Six spin-½ fermions on Haldane's sphere at 2l = 8 with Gaussian repulsion, total spin 0

N = 6 spin-½ fermions share the 9 orbitals of one Landau level on a sphere, a finite shell with l = 4. That is the value 2l = 2 N − 4 of the Haldane–Rezayi ν = 1/2 state. With n_m the number of pairs of angular momentum 2l − m (spin triplets for odd m, singlets otherwise), and Haldane's pseudopotentials V_m as coefficients,
H = 0.86 n₀ + 0.749 n₁ + 0.663 n₂ + 0.595 n₃ + 0.543 n₄ + 0.505 n₅ + 0.477 n₆ + 0.459 n₇ + 0.451 n₈.
These are the rounded values for exp(−r²/18) in the n = 0 Landau level, with r the chord in magnetic lengths ℓ and radius √4. There is no neutralizing background. Bound the lowest energy E with total spin S = 0.

After allowing for any numerical error, bounds are rounded outwards (lower ones down, upper ones up), and the certificate's constant down. Gaps come from the printed numbers.

The 9 numbers n_m ≥ 0 sum to 15, of which S(S + 1)/2 + 3N(N − 2)/8 = 9 are triplets. Spread evenly over the pair states they give 9.8013, the mean energy of all 2,520 states with S = S_z = 0. The best S = 0 vector in 500 occupation states (50 ms) gives E ≤ 9.1827. Gaps to the upper bound are given as shares of the 0.6186 gained below that mean.

Minimizing ⟨H⟩ over mean n_m, under conditions that every state obeys, bounds E from below. The rank-k density multipole has the square G_k = 6 + 2 Σ R_k(m) n_m ≥ 0, where the 6j symbol in R_k(m) = 9(−1)^m{4 4 8−m; 4 4 k} makes it a polynomial in x = (8 − m)(9 − m)/40 − 1: R₁ = x, R₂ = (120 x² + 3 x − 40)/77. The spin density gives G′_k = 18 + 2 (Σ_triplet − 3 Σ_singlet) R_k n_m ≥ 0.
With G₁ alone, the minimum 9.1039 has n₂ = 45/11, n₃ = 9 and n₄ = 21/11, where R₁ ≈ 0.050, −0.250, −0.500 and G₁ = 0.
With G₁ and G₂ alone, the minimum 9.1697 has n₁ ≈ 4.32, n₃ = 354/91, n₄ = 6 and n₇ = 50/63, where R₂ ≈ −0.255, −0.432, −0.149, 0.850 and G₁ = G₂ = 0.
With G₁, …, G₅ alone, the minimum 9.1699 has n₁ ≈ 3.71, n₂ ≈ 1.30, n₃ ≈ 4.05, n₄ ≈ 4.70 and n₇ = 86/69, where R₅ ≈ −0.182, 0.421, −0.295, −0.290, −0.250 and G₁ = G₂ = G₅ = 0.
Each row gives the bound, and the multipole that its minimum violates most (relative to its constant term), both from unrounded n_m.
conditions | E ≥ | gap | worst multipole | time
G_k, k ≤ 1 | 9.1039 | 13% | G₂ = −6.5 | <1 ms
G_k, k ≤ 2 | 9.1697 | 2.1% | G₅ = −1.7 | <1 ms
G_k, k ≤ 3 | 9.1697 | 2.1% | G₅ = −1.7 | <1 ms
G_k, k ≤ 4 | 9.1697 | 2.1% | G₅ = −1.7 | <1 ms
G_k, k ≤ 5 | 9.1699 | 2.1% | all ≥ 0 | 1 ms
all G_k, G′_k | 9.1699 | 2.1% | all ≥ 0 | 3 ms
Onsager's choice, subtracting the potential's own multipole expansion, gives 9.1644 (gap 3.0%).

A rounded certificate for the full linear program subtracts
0.1157 G₁ + 0.0101 G₂ + 0.0001 G₅ − 0.0001 (triplets − 9)
from H, leaving the constant −0.756300 and pair energies ≥ 0.661718. So E ≥ 15·0.661718 − 0.756300 ≥ 9.1694. The best trial state's excess of 0.0133 over that sits, by unrounded values, in G₂ (76%), n₅ (15%) and G₅ (5%), with the other 4% in smaller terms. The unrounded certificate, which isn't printed, proves the stronger 9.1699.

For cubic O, O†O + OO† has no three-body part, so it constrains the n_m too. Its positivity for O = a†a†a† (T1: 18 blocks up to 3×3, 30 ms) leaves the bound as it is. Adding O = a†a†a (T2: 24 blocks up to 9×9, 50 ms) gives 9.1766 (gap 0.99%). In all, 9.1766 ≤ E ≤ 9.1827, with the lower bound from the run with T2, whose own certificate isn't printed.

The mean n_m at each optimum, and the structure factor from all the unrounded n_m (uncertified):
m | x | spread evenly | linear program | + T1, T2 | best trial
0 | 0.80 | 2.27 | 0 | 0.00 | 0.04
1 | 0.40 | 3.75 | 3.71 | 3.00 | 3.01
2 | 0.05 | 1.73 | 1.30 | 3.36 | 3.88
3 | −0.25 | 2.75 | 4.05 | 3.88 | 2.82
4 | −0.50 | 1.20 | 4.70 | 1.66 | 1.51
5 | −0.70 | 1.75 | 0 | 1.24 | 2.19
6 | −0.85 | 0.67 | 0 | 0.81 | 0.48
7 | −0.95 | 0.75 | 1.25 | 0.88 | 0.99
8 | −1.00 | 0.13 | 0 | 0.17 | 0.09
G_k/6 for k = 1, …, 8, linear program: 0, 0, 1.19, 0.91, 0, 1.00, 1.55, 0.78.
+ T1, T2: 0.00, 0.08, 0.77, 1.22, 0.86, 0.80, 0.95, 0.88.
Best trial: 0.00, 0.16, 0.72, 1.06, 1.13, 1.05, 0.86, 0.69.

The same conditions, spin by spin:
S | E ≥ | E ≤
0 | 9.1766 | 9.1827
1 | 9.1769 | 9.1970
2 | 9.1775 | 9.2005
3 | 9.1811 | 9.2091
No spin is excluded for the ground state. A Zeeman term −B S_z forces S = 3 when B > 0.0316.